Replacing the long-range repulsion in a C₁₂H₁₂ hydrocarbon with one octagon by a short-range lower bound

The molecule is C₁₂H₁₂, with the SMILES C=CC1=CC=CC=CC(=C)C1=C. Its 12 carbons, numbered in that order, have one π orbital each, and the 12 bonds are 1–2–…–10, 11–12, 3–11 and 9–11. The Hamiltonian is H = −Σ tᵢⱼhᵢⱼ + U Σ nᵢ↑nᵢ↓ + Σ Vᵢⱼ(nᵢ − 1)(nⱼ − 1), where hᵢⱼ = Σσ (c†ᵢσ cⱼσ + h.c.) hops along a bond. The hopping tᵢⱼ is 2.2 eV on 2–3, 3–11, 4–5, 6–7, 8–9 and 9–11, and 2.6 eV on the other bonds, with U = 11.26 eV. The geometry is idealized as flat, with bonds of 1.4 Å, regular rings, radial bonds from the rings and 120° angles in the chains; 1–2–3–11 is trans. The last sum has each pair of atoms once. At r Å apart, Vᵢⱼ is Ohno's form U/√(1 + (Ur/14.4)²) rounded to 0.01 eV, which at the shortest distances gives 7.59 eV at 1.40 Å, 5.42 eV at 2.33 Å and 5.25 eV at 2.425 Å.

E₀ is the lowest energy of this finite Pariser–Parr–Pople model with 12 π electrons. How much of the repulsion can a short-range model keep, while staying below it as an operator?

Bounds are rounded outwards (lower ones down, upper ones up), and the uniform repulsion W is rounded down. Errors come from the printed numbers.

Up to one-body terms the repulsion is ½Σᵢⱼ Vᵢⱼnᵢnⱼ, with Vᵢᵢ = U. Some of its rows are:
atom 1: 11.26, 7.59, 5.25, 4.91, 3.45, 2.68, 2.39, 2.43, 2.81, 2.37, 3.74, 3.54
atom 2: 7.59, 11.26, 7.59, 5.42, 3.67, 2.95, 2.76, 2.95, 3.67, 3.04, 5.42, 5.17
atom 3: 5.25, 7.59, 11.26, 7.59, 4.99, 3.98, 3.72, 3.98, 4.99, 3.67, 7.59, 5.42
atom 4: 4.91, 5.42, 7.59, 11.26, 7.59, 4.99, 3.98, 3.72, 3.98, 2.95, 4.99, 3.67
atom 5: 3.45, 3.67, 4.99, 7.59, 11.26, 7.59, 4.99, 3.98, 3.72, 2.76, 3.98, 2.95
atom 6: 2.68, 2.95, 3.98, 4.99, 7.59, 11.26, 7.59, 4.99, 3.98, 2.95, 3.72, 2.76

Put xᵢ = nᵢ − 1, so that Σxᵢ = 0; all eigenvalues below are on such neutral vectors. If V − W is positive semidefinite on them, dropping ½x·(V − W)x can only lower the energy. This is Onsager's argument, and it leaves the repulsion W and a one-body potential. The simpler model's ground state, tried in the full H, also gives an upper bound. A uniform on-site W can be as large as V's least eigenvalue, 1.633 eV, whose charge pattern is (0.09, −0.21, 0.47, −0.30, 0.22, −0.19, 0.20, −0.25, 0.40, −0.12, −0.49, 0.18). With W = 1.63 eV, the dropped term's mean in H's numerical ground state is spread over V's eigenvectors as follows.

eigenvalue v | ⟨x²⟩ along it | ½(v − 1.63)⟨x²⟩
1.633 | 0.7310 | 0.001
2.153 | 0.6549 | 0.171
2.192 | 0.6557 | 0.184
3.154 | 0.5634 | 0.429
3.951 | 0.4572 | 0.531
4.137 | 0.4924 | 0.617
6.427 | 0.2929 | 0.703
6.831 | 0.2476 | 0.644
8.851 | 0.1192 | 0.430
16.110 | 0.0899 | 0.651
17.555 | 0.0533 | 0.424

A small semidefinite program then chooses, for each of three ranges, a W that is positive semidefinite on neutral vectors and makes that mean nearly least, and V − W ⪰ 0 is checked exactly after rounding. The longest-ranged W is not shown. The table has each entry where some W isn't 0.

atom or pair | V | W on-site | W up to one bond
1 | 11.26 | 5.54 | 6.19
2 | 11.26 | 0.16 | 4.79
3 | 11.26 | 1.94 | 3.53
4 | 11.26 | 0.82 | 4.37
5 | 11.26 | 2.66 | 4.52
6 | 11.26 | 1.35 | 4.51
7 | 11.26 | 1.76 | 5.25
8 | 11.26 | 2.88 | 3.71
9 | 11.26 | 0.14 | 3.80
10 | 11.26 | 4.65 | 4.78
11 | 11.26 | 0.50 | 3.57
12 | 11.26 | 4.26 | 3.98
1–2 | 7.59 | 0 | 2.13
2–3 | 7.59 | 0 | 1.18
3–4 | 7.59 | 0 | 0.95
3–11 | 7.59 | 0 | 0.97
4–5 | 7.59 | 0 | 1.65
5–6 | 7.59 | 0 | 1.26
6–7 | 7.59 | 0 | 1.80
7–8 | 7.59 | 0 | 1.51
8–9 | 7.59 | 0 | 0.90
9–10 | 7.59 | 0 | 1.05
9–11 | 7.59 | 0 | 1.21
11–12 | 7.59 | 0 | 0.66

Each interacting model's energy is certified by Barta's inequality in Lieb's cone of spin-reflection-positive states, in about 5.0 s. The best determinant found, which breaks spin symmetry with |n↑ − n↓| up to 0.25, gives −24.386 eV, which is 1.930 eV above the last row's upper bound. Errors are measured from that bound, as shares of this correlation energy.

W | largest eigenvalue of V − W | dropped term's mean in H's state | Σ⟨nᵢ↑nᵢ↓⟩ in the simpler model | E₀ ≥ | E₀ ≤ | lower bound's error
none (Hartree) | 17.56 | 8.337 | 3.00 | −36.615 | −24.041 | 534%
uniform on-site | 15.93 | 4.785 | 2.66 | −32.002 | −25.131 | 295%
on-site | 15.51 | 3.680 | 2.50 | −30.679 | −25.385 | 226%
up to one bond | 10.65 | 1.497 | 2.34 | −27.985 | −26.092 | 86%
up to two bonds | 8.50 | 0.831 | 2.26 | −27.223 | −26.223 | 47%
all of V | 0.00 | 0.000 | 2.18 | −26.317 | −26.316 | –

Cutting V off in the fluctuations x, while keeping the one-body potential, isn't safe. Taking U alone or U and the bonds' Vᵢⱼ as W leaves least eigenvalues of −9.63 and −10.87 eV in V − W, and gives energies of about −15.231 and −34.707 eV, the first of which is above E₀.